The order of the levels of a one-electron model of Es²⁵⁺

In the continuum in three dimensions, H = −½∇² + V(r) in atomic units, with V(r) = −(26 + 73/(1 + 5.6(e^(1.4r) − 1)))/r. The parameters are round model values. A level's label starts with its number of radial nodes plus ℓ + 1. In what order do the bound levels come, as 74 spin-½ particles fill them, and how short a proof does each step have?

Bounds are rounded outwards (lower ones down, upper ones up), and each staircase's heights away from the curve that it bounds, sometimes with an extra margin. Gaps between levels come from the printed numbers.

At a fixed energy ε, w = √r times the radial function obeys w″ = Qw in the variable ln r, with Q = (ℓ + ½)² + 2r²(V − ε). By Sturm's theorem its zeros count the sector's levels below ε, and raising Q can only remove zeros. So a staircase above Q can prove that one level is below ε, and a staircase below Q that the next is above. The table lists consecutive levels from a validated integration, leaving out the deepest, with the running number of states. It then gives the gap to the next level, between the middles of their intervals and relative to the lower one's binding energy, a separating ε, and the fewest steps found for the two staircases, with at most 60 each and round radii.

level | E between | states | gap | ε | steps
4s | −97.44 and −97.43 | 30 | 5.2% | – | none found
4p | −92.37 and −92.36 | 36 | 10% | – | none found
4d | −82.85 and −82.84 | 46 | 15% | −74 | 23 + 18
4f | −70.19 and −70.18 | 60 | 36% | −63 | 13 + 15
5s | −44.98 and −44.97 | 62 | 5.4% | – | none found
5p | −42.54 and −42.53 | 68 | 11% | – | none found
5d | −38.05 and −38.04 | 78 | 15% | −35 | 37 + 20
5f | −32.29 and −32.28 | 92 | 18% | −29 | 19 + 6
5g | −26.43 and −26.42 | 110 | 8.4% | – | none found
6s | −24.21 and −24.20 | 112 | – | – | –
In this model the 74 particles leave four places free in 5d.

Two of these pairs of staircases are written out below. On a step of height ±k², let a be k times its length in ln r. Then y = w′/w becomes k(y + k tanh a)/(k + y tanh a) for +k², and k(y − k tan a)/(k + y tan a) for −k². A finite first step starts w at y = k, and the last step adds a zero if it's entered with y < −k. A wall is an infinitely high step, which starts w at zero or ends the count. Each row gives the radius where a step ends, its height (proved in interval arithmetic), a, the new y and the zeros so far. The proof itself uses unrounded a and y.

For 4f < −63, Q = 12.25 − 52r + 126r² − 730r/(28e^(1.4r) − 23), and a staircase above Q must give at least one zero:
r | height | a | y | zeros
0.062 | 12.26 | – | 3.501 | 0
0.092 | 3.51 | 0.7394 | 2.151 | 0
0.115 | 0.95 | 0.2175 | 1.603 | 0
0.14 | −0.55 | 0.1459 | 1.134 | 0
0.165 | −1.79 | 0.2198 | 0.7019 | 0
0.195 | −2.71 | 0.2750 | 0.2119 | 0
0.285 | −3.42 | 0.7018 | −1.232 | 0
0.33 | −2.42 | 0.2281 | −1.952 | 0
0.38 | −0.56 | 0.1056 | −2.807 | 0
0.44 | 2.63 | 0.2378 | −4.075 | 0
0.53 | 9.28 | 0.5669 | −8.010 | 0
0.8 | 42 | 2.668 | 7.100 | 1
∞ | wall | – | – | 1

For 5s > −63, Q = 0.25 − 52r + 126r² − 730r/(28e^(1.4r) − 23), and a staircase below Q must give at most four zeros:
r | height | a | y | zeros
0.00075 | 0.1 | – | 0.3162 | 0
0.00175 | −0.1 | 0.2679 | 0.1800 | 0
0.0028 | −0.3 | 0.2574 | 0.03294 | 0
0.0044 | −0.6 | 0.3501 | −0.2461 | 0
0.0065 | −1 | 0.3902 | −0.7314 | 0
0.0105 | −1.7 | 0.6253 | −2.811 | 0
0.029 | −4.6 | 2.179 | 0.09368 | 1
0.041 | −6.2 | 0.8622 | −2.693 | 1
0.082 | −10.3 | 2.225 | 0.7137 | 2
0.11 | −12.3 | 1.030 | −3.831 | 2
0.41 | −15.9 | 5.246 | 1.110 | 4
0.49 | −11.1 | 0.5939 | −0.9299 | 4
0.56 | −6 | 0.3271 | −2.021 | 4
0.66 | −0.1 | 0.05196 | −3.052 | 4
∞ | 10.6 | – | k ≈ 3.256 | 4

For 5f < −29, Q = 12.25 − 52r + 58r² − 730r/(28e^(1.4r) − 23), and a staircase above Q must give at least two zeros:
r | height | a | y | zeros
0.057 | 12.3 | – | 3.507 | 0
0.081 | 3.8 | 0.6850 | 2.254 | 0
0.099 | 1.4 | 0.2374 | 1.752 | 0
0.12 | −0.2 | 0.08603 | 1.281 | 0
0.135 | −1.8 | 0.1580 | 0.9261 | 0
0.15 | −2.8 | 0.1763 | 0.5716 | 0
0.17 | −3.7 | 0.2408 | 0.09260 | 0
0.195 | −4.8 | 0.3006 | −0.5790 | 0
0.225 | −6 | 0.3505 | −1.614 | 0
0.33 | −7.2 | 1.028 | −1688 | 0
0.53 | −9.8 | 1.483 | 0.2808 | 1
0.6 | −8.5 | 0.3617 | −0.7932 | 1
0.66 | −6.9 | 0.2504 | −1.588 | 1
0.73 | −4.5 | 0.2138 | −2.446 | 1
0.8 | −1.5 | 0.1121 | −3.333 | 1
0.9 | 3.8 | 0.2296 | −4.711 | 1
1.05 | 13.9 | 0.5747 | −8.062 | 1
1.45 | 53.3 | 2.356 | 10.53 | 2
∞ | wall | – | – | 2

For 5g > −29, Q = 20.25 − 52r + 58r² − 730r/(28e^(1.4r) − 23), and a staircase below Q must give no zeros:
r | height | a | y | zeros
0.175 | 2.92 | – | 1.709 | 0
0.24 | 0.28 | 0.1671 | 1.170 | 0
0.3 | −1.3 | 0.2544 | 0.6898 | 0
0.64 | −2.55 | 1.210 | −1.651 | 0
0.83 | 0.47 | 0.1782 | −2.661 | 0
∞ | 7.93 | – | k ≈ 2.816 | 0